Particular solutions in a notched heptagon

The vertices are A(0, 0), B(4, 1), C(2, 2), D(4, 2), E(3, 4), F(2, 4) and G(0, 3), anticlockwise. Enclose the lowest eigenvalues of the continuum −∇² with hard walls.

Bounds are rounded outwards (lower ones down, upper ones up), and the relative error ε is rounded up.

In polar coordinates about a corner, with θ = 0 on the next side and continuous across the polygon, write [ν] = J_ν(1.62r) sin νθ. If ν is a multiple of 180°/angle, this vanishes on both adjacent sides. The sum u of the terms below solves −∇²u = 1.62²u exactly, and is fitted to be small on the walls. Every fit starts from an accurate finite-element estimate of the level.

corner | angle | terms | r, θ at (1, 2) | value there
A | 75.96° | −1.48[2.370] | 2.236, 49.4° | −0.609
B | 40.60° | 1.51[4.433] | 3.162, 8.1° | 0.315
C | 333.43° | 1.51[0.540] + 0.07[1.080] − 0.61[1.620] + 0.31[2.159] + 0.63[2.699] − 0.47[3.239] + 0.1[3.779] | 1.000, 180.0° | 1.253
D | 63.43° | 0.97[2.838] | 3.000, 63.4° | 0
E | 116.57° | 0.5[1.544] + 0.46[3.088] | 2.828, 45.0° | 0.122
F | 153.43° | −0.01[1.173] − 1.04[2.346] − 1.9[3.519] | 2.236, 36.9° | −0.933
G | 116.57° | 1.35[1.544] + 1.88[3.088] | 1.414, 45.0° | 0.850

side | u at its midpoint, corner by corner | proved bound on its size along the side
AB | −0.134 − 0.414 − 0.207 + 0.460 + 0.331 = 0.036 | 0.043
BC | −0.040 − 0.116 − 0.132 + 0.786 − 0.501 = −0.003 | 0.022
CD | 0.0809 − 0.0454 − 0.0076 + 0.6500 − 0.6789 = −0.0010 | 0.015
DE | 0.388 + 0.115 + 0.095 + 0.115 − 0.707 = 0.006 | 0.025
EF | 0.399 − 0.162 − 0.220 + 0.209 − 0.193 = 0.033 | 0.036
FG | 0.083 − 0.470 − 0.001 + 0.212 + 0.186 = 0.010 | 0.023
GA | 0.516 + 0.444 + 0.034 − 0.121 − 0.867 = 0.006 | 0.033

On the disc of radius 1 about (1, 2), the angular mean of u is 0.998 J₀(1.62r), whose square integrates to 0.998²π×1²(J₀² + J₁²), with J₀ = 0.444 and J₁ = 0.572 at the rim. So ‖u‖ ≥ 1.28. Then ε = (wall maximum)√area/‖u‖ ≤ 0.043√11/1.28 ≤ 0.12, and Moler–Payne puts a level between 1.62²/(1 ± ε), in [2.34, 2.99]. It is λ₁, since finite elements prove λ₂ ≥ 4.20. Longer sums, with the wavenumber refitted, give:

terms | relative error ε | lower | upper | time
24 | 0.050 | 2.52 | 2.79 | 0.4 s
32 | 0.0029 | 2.643 | 2.659 | 0.6 s
40 | 0.00087 | 2.6485 | 2.6533 | 0.8 s
48 | 0.00032 | 2.6500 | 2.6518 | 0.8 s

With one corner left out and all 40 terms placed at the others, ε is useless without C (ν = 0.540), 0.022 without F (ν = 1.173), 0.021 without G (ν = 1.544), 0.0081 without E (ν = 1.544), 0.0018 without A (ν = 2.370), 0.00068 without D (ν = 2.838) and 0.00053 without B (ν = 4.433).

Higher levels are enclosed in the same way, and numbered by finite-element bounds on their neighbours.

level | the one before ≤ | the next ≥ | ε, 48 terms | enclosure
2 | 2.66 | 6.16 | 0.00014 | 4.2345 to 4.2358
3 | 4.24 | 7.86 | 0.00030 | 6.2261 to 6.2300
4 | 6.23 | 9.43 | 0.00057 | 8.0192 to 8.0284